Effective mass along ∇x from the ground state's density, in a hexagonal lattice with plane group p3m1

In the infinite continuum, H = −∇² + (∇²√ρ)/√ρ has ground state √ρ, where

ρ = 1 + 0.15 C₁ + 0.2 C₂ − 0.1 C₃
C₁ = cos x + cos y + cos(x − y)
C₂ = cos 2x + cos 2y + cos(2x − 2y)
C₃ = sin 2x − sin 2y − sin(2x − 2y)

The coordinates are the phases of the reciprocal basis vectors, in which ∇² = ∂x² + ∂x∂y + ∂y². For small k along ∇x the lowest band is φ|k|². Bound φ = m/m*, which is also a mean-field condensate's superfluid fraction at this density.

Bounds are rounded outwards (lower ones down, upper ones up). Percentages come from the printed numbers.

For periodic u, the state √ρ exp(iκ(x + u)) has energy κ²J, where J = ⟨ρ|∇(x + u)|²⟩ is a mean over the cell. The best u is exact to order κ², so φ = min J. Subdividing the cell proves 0.21 ≤ ρ ≤ 2.06, so φ ≥ 0.21. By Cauchy–Schwarz, any conserved current also gives a lower bound. A uniform one gives φ ≥ 1/⟨1/ρ⟩ ≥ 0.87. At fixed x, ρ averages to 1 + 0.15 cos x + 0.2 cos 2x − 0.1 sin 2x, so the best u(x) gives the harmonic mean of that, φ ≤ 0.966.

Any u has a residual r = ∇·ρ∇(x + u), and correcting it would lower J by exactly ⟨r (−∇·ρ∇)⁻¹ r⟩. Replacing ρ there by its extremes puts the minimum between J − R/0.21 and J − R/2.06, where R = ⟨r (−∇²)⁻¹ r⟩. These 26 waves are needed, with −∇²f = tf:

wave | t | mean square
f₁ = sin x | 1 | 1/2
f₂ = sin y + sin(x − y) | 1 | 1
f₃ = cos 2x | 4 | 1/2
f₄ = sin 2x | 4 | 1/2
f₅ = cos 2y + cos(2x − 2y) | 4 | 1
f₆ = sin 2y + sin(2x − 2y) | 4 | 1
f₇ = cos x | 1 | 1/2
f₈ = cos y + cos(x − y) | 1 | 1
f₉ = sin(2x − y) + sin(x + y) | 3 | 1
f₁₀ = cos(3x − y) + cos(2x + y) | 7 | 1
f₁₁ = sin(3x − y) + sin(2x + y) | 7 | 1
f₁₂ = cos(3x − 2y) + cos(x + 2y) | 7 | 1
f₁₃ = sin(3x − 2y) + sin(x + 2y) | 7 | 1
f₁₄ = cos(2x − 3y) + cos(x − 3y) | 7 | 1
f₁₅ = sin(2x − 3y) − sin(x − 3y) | 7 | 1
f₁₆ = cos 3x | 9 | 1/2
f₁₇ = sin 3x | 9 | 1/2
f₁₈ = cos 3y + cos(3x − 3y) | 9 | 1
f₁₉ = sin 3y + sin(3x − 3y) | 9 | 1
f₂₀ = cos(4x − 2y) + cos(2x + 2y) | 12 | 1
f₂₁ = sin(4x − 2y) + sin(2x + 2y) | 12 | 1
f₂₂ = cos(2x − 4y) | 12 | 1/2
f₂₃ = cos 4x | 16 | 1/2
f₂₄ = sin 4x | 16 | 1/2
f₂₅ = cos 4y + cos(4x − 4y) | 16 | 1
f₂₆ = sin 4y + sin(4x − 4y) | 16 | 1

∇x·∇C₁ = −f₁ − 0.5 f₂, ∇x·∇C₂ = −2 f₄ − f₆ and ∇x·∇C₃ = 2 f₃ − f₅. So u = 0 has r = −0.15 f₁ − 0.075 f₂ − 0.2 f₃ − 0.4 f₄ + 0.1 f₅ − 0.2 f₆ and R = 0.15²×(1/2)/1 + 0.075²×1/1 + 0.2²×(1/2)/4 + 0.4²×(1/2)/4 + 0.1²×1/4 + 0.2²×1/4 ≈ 0.05438, giving 0.741 ≤ φ ≤ 0.974, which gains nothing from below. Next vary u in f₁, f₂, f₄ and f₆.

−∇·(C₁∇f₁) = (1/4) f₂ + f₄ + (3/4) f₉
−∇·(C₂∇f₁) = (1/2) f₁ + f₁₃ + (3/2) f₁₇
−∇·(C₃∇f₁) = −(1/2) f₇ + f₁₂ − (3/2) f₁₆
−∇·(C₁∇f₂) = (1/2) f₁ − (1/4) f₂ + f₆ + (3/4) f₉
−∇·(C₂∇f₂) = (1/2) f₂ + f₁₁ − f₁₅ + (3/2) f₁₉
−∇·(C₃∇f₂) = (1/2) f₈ − f₁₀ − f₁₄ + (3/2) f₁₈
−∇·(C₁∇f₄) = f₁ + (3/2) f₉ + (5/2) f₁₁ + 3 f₁₇
−∇·(C₂∇f₄) = f₆ + 3 f₂₁ + 4 f₂₄
−∇·(C₃∇f₄) = −f₅ + 3 f₂₀ − 4 f₂₃
−∇·(C₁∇f₆) = f₂ + (3/2) f₉ + (5/2) f₁₃ + (5/2) f₁₅ + 3 f₁₉
−∇·(C₂∇f₆) = 2 f₄ − f₆ + 3 f₂₁ + 4 f₂₆
−∇·(C₃∇f₆) = 2 f₃ + f₅ − 3 f₂₀ − 6 f₂₂ + 4 f₂₅

With coefficients c₁, c₂, c₄ and c₆, J = 1 + 0.15 c₁ + 0.15 c₂ + 0.4 c₄ + 0.4 c₆ + 0.55 c₁² + 0.075 c₁c₂ + 0.15 c₁c₄ + 1.0625 c₂² + 0.3 c₂c₆ + 2 c₄² + 0.4 c₄c₆ + 3.8 c₆². Near its minimum, u = −0.12 f₁ − 0.06 f₂ − 0.09 f₄ − 0.05 f₆ has J ≈ 0.9593 and
r = 0.00075 f₂ − 0.21 f₃ − 0.002 f₄ + 0.104 f₅ + 0.017 f₆ + 0.006 f₇ − 0.003 f₈ + 0.05175 f₉ + 0.006 f₁₀ + 0.04575 f₁₁ − 0.012 f₁₂ + 0.04275 f₁₃ + 0.006 f₁₄ + 0.00675 f₁₅ + 0.018 f₁₆ + 0.0765 f₁₇ − 0.009 f₁₈ + 0.0405 f₁₉ − 0.012 f₂₀ + 0.084 f₂₁ + 0.03 f₂₂ + 0.036 f₂₃ + 0.072 f₂₄ − 0.02 f₂₅ + 0.04 f₂₆.
Then R ≈ 0.0113 (its largest parts being 49% from f₃, 24% from f₅ and 7.9% from f₉), so 0.905 ≤ φ ≤ 0.954. The best u has the symmetry of ∇x·∇ρ, and all such waves up to a cutoff give:

symmetrized waves in u | J ≤ | φ ≥ | φ ≤ | width/(1 − φ) | time
11 with t ≤ 4 | 0.950 | 0.936 | 0.949 | 24% | 1 ms
30 with t ≤ 13 | 0.9472 | 0.9442 | 0.9469 | 5.0% | 0.9 ms
69 with t ≤ 36 | 0.946382 | 0.946297 | 0.946373 | 0.14% | 1 ms
155 with t ≤ 79 | 0.9463546 | 0.9463524 | 0.9463544 | 0.0037% | 2 ms
343 with t ≤ 181 | 0.94635382 | 0.94635380 | 0.94635382 | 3.7×10⁻⁵% | 6 ms

So 1.05668723 ≤ m*/m ≤ 1.05668726. Second order in ρ − 1 gives 1 − 0.05438, which is provably too low, by about 1.4% of 1 − φ.

Changing the modulation gives:

ρ | second order | certified φ
1 + 0.075 C₁ + 0.1 C₂ − 0.05 C₃ | 0.9864 | [0.9868, 0.9869]
1 − 0.075 C₁ − 0.1 C₂ + 0.05 C₃ | 0.9864 | [0.9851, 0.9852]
1 + 0.2 C₂ − 0.1 C₃ | 0.9625 | [0.9611, 0.9612]
1 + 0.15 C₁ − 0.1 C₃ | 0.9756 | [0.9753, 0.9754]
1 + 0.15 C₁ + 0.2 C₂ | 0.9531 | [0.9567, 0.9568]